Spin-3/2 Ising model on the square lattice, with J₁, J₂ and D

The infinite square lattice consists of the integer points (x, y), with metric R² = x² + y². Each site has a doubled spin S = ±1 or ±3, and H = Σ J SᵢSⱼ + Σ D Sᵢ², counting each pair once, with couplings labelled by symmetry class.

class | R² | example | pairs per site
1 | 1 | (0,0) to (1,0) | 2
2 | 2 | (0,0) to (1,1) | 2

Bound the ground-state energy per site, E₀, for (J₁, J₂, D) = (5, 4, 9), (5, 2, 7), (5, 3, 1) and (−2, 1, 2).

With spatial averages Q = ⟨S²⟩ and C = ⟨SᵢSⱼ⟩, the energy per site is E = 2J₁C₁ + 2J₂C₂ + DQ. An inequality that holds in every state of a small cluster can be averaged over all the cluster's symmetry images. That makes it a linear constraint on these moments in any configuration, periodic or not. Below, a, b, c, … are the values on a cluster's sites, in order, and brackets give the classes of their pairs. Each step adds a constraint that the last optimum violates, and minimizes E again. The steps were picked from a wider search, with the final certificate known.

For (5, 4, 9), E = 9Q + 10C₁ + 8C₂. Term by term, E ≥ −153 at the moments (Q, C₁, C₂) = (1, −9, −9).
On the pair a (0,0), b (1,0) [in class 1], ⟨(a+b)²⟩ = 2Q + 2C₁, so L₁ = Q + C₁ ≥ 0. It was −8 at the last optimum; now linear programming gives E ≥ −81 at (9, −9, −9).
On the right triangle a (0,0), b (1,0), c (0,1) [ab, ac in class 1; bc in 2], ⟨(a+2b+2c)²⟩ = 9Q + 8C₁ + 8C₂ ≥ 1, as the sum is odd, so L₂ = −1 + 9Q + 8C₁ + 8C₂ ≥ 0. It was −64; now E ≥ −17 at (9, −9, −1).
On the sites of L₂, (a+b+c)² ≥ 1 gives L₃ = −1 + 3Q + 4C₁ + 2C₂ ≥ 0. It was −12; now E ≥ −5 at (9, −3, −7).
On the square a (0,0), b (1,0), c (0,1), d (1,1) [ab, ac, bd, cd in 1; ad, bc in 2], ⟨(a+b+c+d)²⟩ = 4Q + 8C₁ + 4C₂, so L₄ = Q + 2C₁ + C₂ ≥ 0. It was −4; now E ≥ 1 at (1, 0, −1).
The certificate is E − 1 = (3/4)L₂ + 2L₄ + (1/4)(−1 + Q), in which no term is negative. From above, a search of periodic cells suggests S = −1 where y ≡ 0 mod 2; otherwise S = +1 (2-site cell). Per cell SᵢSⱼ sums to 0 over 4 and −4 over 4 pairs, which matches the optimum, so E₀ = 1.
Relative to the ordering energy (a uniformly random configuration’s energy minus this one’s), 45 − 1 = 44, the gap went 350%, 186%, 41%, 14%, 0, and dropping one constraint reopens it to 55% (L₂) or 14% (L₄). For general couplings the multipliers are (2J₂ − J₁)/4 on L₂, 2J₁ − 2J₂ on L₄ and (J₁ − 10J₂ + 4D)/4 on (−1 + Q). Varying J₂ alone, the proof holds for 5/2 ≤ J₂ ≤ 41/10. Below 5/2 the structure is beaten by S = −1 where x + y ≡ 0 mod 2; otherwise S = +1 (2-site √2×√2 cell), with moments (1, −1, 1).

For (5, 2, 7), E = 7Q + 10C₁ + 4C₂. With L₁ to L₄, E ≥ 1 at (1, −1, 1).
The certificate is E − 1 = 2L₁ + 4L₄ + (−1 + Q). Take S = −1 where x + y ≡ 0 mod 2; otherwise S = +1 (2-site √2×√2 cell). Per cell SᵢSⱼ sums to −4 over 4 and 4 over 4 pairs, which matches the optimum, so E₀ = 1.
Relative to the ordering energy, 35 − 1 = 34, dropping one constraint reopens the gap to 24% (L₁) or 24% (L₄). As C₁ = −1 + L₁ − (−1 + Q), any configuration within ε of E₀ has −1 − ε ≤ C₁ ≤ −1 + (1/2)ε.

For (5, 3, 1), E = Q + 10C₁ + 6C₂. With L₁ to L₄, E ≥ −45 at (9, 0, −9).
The certificate is E + 45 = 5L₄ + 4(9 − Q) + (9 + C₂). Take S = −3 where y ≡ 0 mod 2; otherwise S = +3 (2-site cell). Per cell SᵢSⱼ sums to 0 over 4 and −36 over 4 pairs, which matches the optimum, so E₀ = −45.
Relative to the ordering energy, 5 + 45 = 50, dropping one constraint reopens the gap to 36% (L₄). The simpler choice of S = +3 everywhere has moments (9, 9, 9), so the certificate's nonzero terms are L₄ = 36 and 9 + C₂ = 18, and it lies 5·36 + 18 = 198 above the lower bound.

For (−2, 1, 2), E = 2Q − 4C₁ + 2C₂. With L₁ to L₄, E ≥ −52 at (1, 9, −9).
On (0,0), (1,1) [in class 2], ⟨(a+b)²⟩ = 2Q + 2C₂, so L₅ = Q + C₂ ≥ 0. It was −8; now E ≥ −36 at (1, 9, −1).
On the sites of L₂, (b+c−a)² ≥ 1 gives L₆ = −1 + 3Q − 4C₁ + 2C₂ ≥ 0. It was −36; now E ≥ −8 at (9, 9, 5).
On the sites of L₄, ⟨(a−b−c+d)²⟩ = 4Q − 8C₁ + 4C₂, so L₇ = Q − 2C₁ + C₂ ≥ 0. It was −4; now E ≥ 0 at (1, 5, 9).
The certificate is E = 2L₇. Take S = +3 everywhere. Per cell SᵢSⱼ sums to 18 over 2 and 18 over 2 pairs, and the moments are (9, 9, 9), so E₀ = 0.
Relative to the ordering energy, 10, the gap went 520%, 360%, 80%, 0, and dropping one constraint reopens it to 80% (L₇).

The searches whose results were kept took under 0.01 s, with candidate clusters and inequalities already listed.